Delsarte–Yudin bounds for 37 axes on ℝP² with the flat-topped repulsion exp(−(r/0.6)³)

N = 37 undirected axes in ℝ³ act as classical particles. Two at an angle θ have the distance r = sin θ. The energy E sums exp(−(r/0.6)³) over all 666 pairs, and E₀ is its minimum. Particles may coincide.

Bounds are rounded outwards (lower ones down, upper ones up). Gaps and the slack on the trial come from the printed bounds.

Write exp(−(r/0.6)³) as f(t), with t = cos²θ. The zonal polynomials of ℝP² are P₁ = (3t − 1)/2, P₂ = (35t² − 30t + 3)/8, P₃ = (231t³ − 315t² + 105t − 5)/16, P₄ = (6435t⁴ − 12012t³ + 6930t² − 1260t + 35)/128, P₅ = (46189t⁵ − 109395t⁴ + 90090t³ − 30030t² + 3465t − 63)/256, … By the addition theorem, each structure factor S_k = 1 + (2/37) Σ_pairs P_k(t) is a sum of squares. For h = Σ c_k P_k,
E = 684.5 c₀ − 18.5 h(1) + Σ_pairs (f − h) + 18.5 Σ_(k≥1) c_k S_k,
so E₀ ≥ 684.5 c₀ − 18.5 h(1) if h ≤ f and c₁, c₂, … ≥ 0. Numerically f = 0.194 + 0.567 P₁ + 0.303 P₂ + 0.0217 P₃ − 0.0463 P₄ − 0.0257 P₅ − 0.00743 P₆ + … The negative P₄ term rules out h = f.

Linear programs find h, and interval arithmetic proves h ≤ f. The dual optimum (uncertified) gives a particle w partners at each contact point t, and its first negative S_k shows the least degree worth trying next.
degree | t (w) with w ≥ 0.01 | f(t) | lower bound | next S_k ≤ −0.002 (k ≤ 30) | seconds
1 | 0.315 (36) | 0.072 | 48.2 | S₂ = −12 | 0.07
2 | 0 (15.3), 0.526 (19.8), 1 (0.93) | 0.01, 0.221, 1 | 100.67 | S₃ = −6.9 | 0.03
3 | 0 (13.2), 0.429 (20.1), 1 (2.7) | 0.01, 0.136, 1 | 102.77 | S₅ = −1.5 | 0.06
5 | 0.007 (13.7), 0.437 (19.7), 1 (2.6) | 0.01, 0.141, 1 | 102.96 | – | 0.06

The best of 300 descents puts the particles on 10 sites, to within r = 0.02: 7 sites holding 4 and 3 sites holding 3. Between sites t runs from 2×10⁻⁶ to 0.542. Its S_k start 0.0050, 0.022, 1.0, 11, 0.79, 1.4. Its verified energy gives 102.96 ≤ E₀ ≤ 104.28. Random positions average 129.23, so the correlation energy (the amount that the upper bound saves) is 24.95. Relative to the correlation energy, the gap is 225% at degree 1, 14% at 2, 6.1% at 3 and 5.3% at 5.

A short certificate is exactly
h = 0.17741 + 0.5136 P₁ + 0.2693 P₂ + 0.0319 P₃ + 0.0077 P₅,
with h ≤ f proved on 19 subintervals. It has h(1) = 0.99991 against f(1) = 1, so E₀ ≥ 102.93. Its slack on the trial is 1.35. From unrounded values, the S_k supply 65.5% of that, including S₁ (3.6%), S₂ (8.3%), S₃ (45.2%) and S₅ (8.4%). The table shares out the rest, assigning the trial's pairs to the nearest local minimum of f − h.
t | P₁, P₂, P₃, P₅ | f | h | pairs | share of slack
0.006 | −0.491, 0.353, −0.274, −0.169 | 0.01017 | 0.01017 | 258 | 8.0%
0.437 | 0.156, −0.428, 0.0005, −0.073 | 0.14146 | 0.14140 | 357 | 26.2%
1 | 1, 1, 1, 1 | 1.00000 | 0.99991 | 51 | 0.3%

The same h gives E₀ ≥ 0.088705N² − 0.499955N for every N.
N | lower | trial's sites × occupancy | upper
35 | 91.16 | 5×4 + 5×3 | 92.38
36 | 96.96 | 6×4 + 4×3 | 98.18
37 | 102.93 | 7×4 + 3×3 | 104.28
38 | 109.09 | 8×4 + 2×3 | 110.47
39 | 115.42 | 9×4 + 1×3 | 116.87

Must particles come close? If all pairs have r ≥ r₀, h ≤ f is only needed there, and degree 30 gives E ≥ 103.01 for r₀ = 0.02, E ≥ 103.32 for r₀ = 0.05 and E ≥ 104.53 for r₀ = 0.1. The last exceeds the upper bound, so every ground state has a pair with r < 0.1.